Four neutrons in the 0h11/2 shell with a schematic force: bounds on the lowest I = 4 level

Four neutrons occupy one j = 11/2 orbit, a finite basis of 12 states. In MeV,
H = n₀ + 3 n₂ − 2 n₄ − 3 n₆ − 3 n₈ + n₁₀,
where n_J counts the pairs of angular momentum J = 0, 2, …, 10. Bound E, the lowest of the four levels with total spin I = 4.

Bounds are rounded outwards (lower ones down, upper ones up). Gaps and percentages come from the printed numbers.

⟨H⟩ depends only on the mean n_J ≥ 0, so minimizing it under any conditions that every state obeys bounds E from below. There are 4·3/2 = 6 pairs, so E ≥ 6·(−3) = −18. Written as a sum over pairs, I² fixes X = 6 n₂ + 20 n₄ + 42 n₆ + 72 n₈ + 110 n₁₀ at I(I + 1) + 4·2·j(j + 1) = 20 + 286 = 306. These sum rules still give −18.00, at n₆ = 21/5 and n₈ = 9/5.

The square of the rank-k multipole operator (k = 2, …, 11) can't be negative. Recoupled into pairs, it is G_k = 4 + 2 Σ R_k(J) n_J ≥ 0, with R_k(J) = −12{11/2 11/2 J; 11/2 11/2 k} (a 6j symbol). With v particles unpaired (the seniority), the quasi-spin Casimir gives n₀ = (4 − v)(10 − v)/24. The levels divide into 1 with v = 2 and 3 with v = 4, so n₀ ≤ 2/3.

Of these 11 inequalities the minimum violates one. Each step imposes the violated one that raises the bound most. Bounds come from the unrounded minima.
1. G₂ = 4 + (10010 n₀ + 7562 n₂ + 2690 n₄ − 2590 n₆ − 5110 n₈ − 550 n₁₀)/5005 is −8/715 there. Imposing G₂ ≥ 0 gives E ≥ −17.99, at n₄ ≈ 0.0163, n₆ = 413/99 and n₈ ≈ 1.81.
Now all 11 hold. The linear program's multipliers give a certificate, in which no term after the first is negative in this sector. Using Σ n_J = 6,
H = −7715/429 + (194/143) n₀ + (51/13) n₂ + (249/143) n₁₀ + (35/24) G₂ + (7/286) (X − 306) ≥ −7715/429.
Leaving out one group at a time, the linear program falls to −18.00 without the even-rank G_k, and can spare seniority or the odd-rank G_k.

Trial states in this sector bound E from above. The one of seniority 2, with n_J ≈ 0.67, 0.53, 0.93, 0.99, 1.98, 0.91, gives E ≤ −7.58. One of greatest G₂, with n_J ≈ 0.01, 1.83, 0.97, 0.97, 0.23, 1.98, gives E ≤ 1.96. The best I = 4 vector in 27 determinants (6 ms), with n_J ≈ 0.01, 0.11, 1.02, 2.51, 2.09, 0.27, gives E ≤ −15.20. The best vector's excess of 2.79 MeV over −17.99 comes from the certificate's terms (multiplier times value in the unrounded state), led by (35/24)·1.27 for G₂ (66%), (249/143)·0.266 for n₁₀ (17%) and (51/13)·0.113 for n₂ (16%). The other 1% is rounding and smaller terms.

For O of the form a†a†a† (T1) or a†a†a (T2), the three-body terms of O†O + OO† ≥ 0 cancel, which leaves 28 matrix conditions on the n_J, of size ≤ 6. Step 1 violates ten, above all T2 at rank 9/2. That one implies 128 n₀ + 207 n₂ + 159 n₄ − 26 n₆ − 27 n₈ + 43 n₁₀ ≥ 0, where step 1 has −155, and this cut alone gives −17.15. With all 28, a minimum (uncertified) has n_J ≈ 0.02, 0.00, 1.13, 2.20, 2.65, 0.00.
conditions | E ≥ | gap | time
sum rules | −18.00 | 32% | <1 ms
linear program | −17.99 | 32% | <1 ms
+ T1 | −17.99 | 32% | 10 ms
+ T2 | −16.80 | 18% | 30 ms
Gaps to the upper bound are shares of the 8.75 MeV of binding below −6.45, the mean energy of all states. So −16.80 ≤ E ≤ −15.20 MeV, with the lower bound from the T2 row, whose own certificate isn't printed.

Adding ⟨H⟩ ≤ −15.2 and extremizing each n_J encloses its mean in the true lowest state.
J | linear program | + T1, T2
0 | 0.00 to 0.67 | 0.00 to 0.33
2 | 0.00 to 0.47 | 0.00 to 0.39
4 | 0.00 to 2.45 | 0.37 to 1.81
6 | 0.03 to 5.09 | 1.08 to 3.67
8 | 0.21 to 3.59 | 1.11 to 3.18
10 | 0.00 to 0.70 | 0.00 to 0.53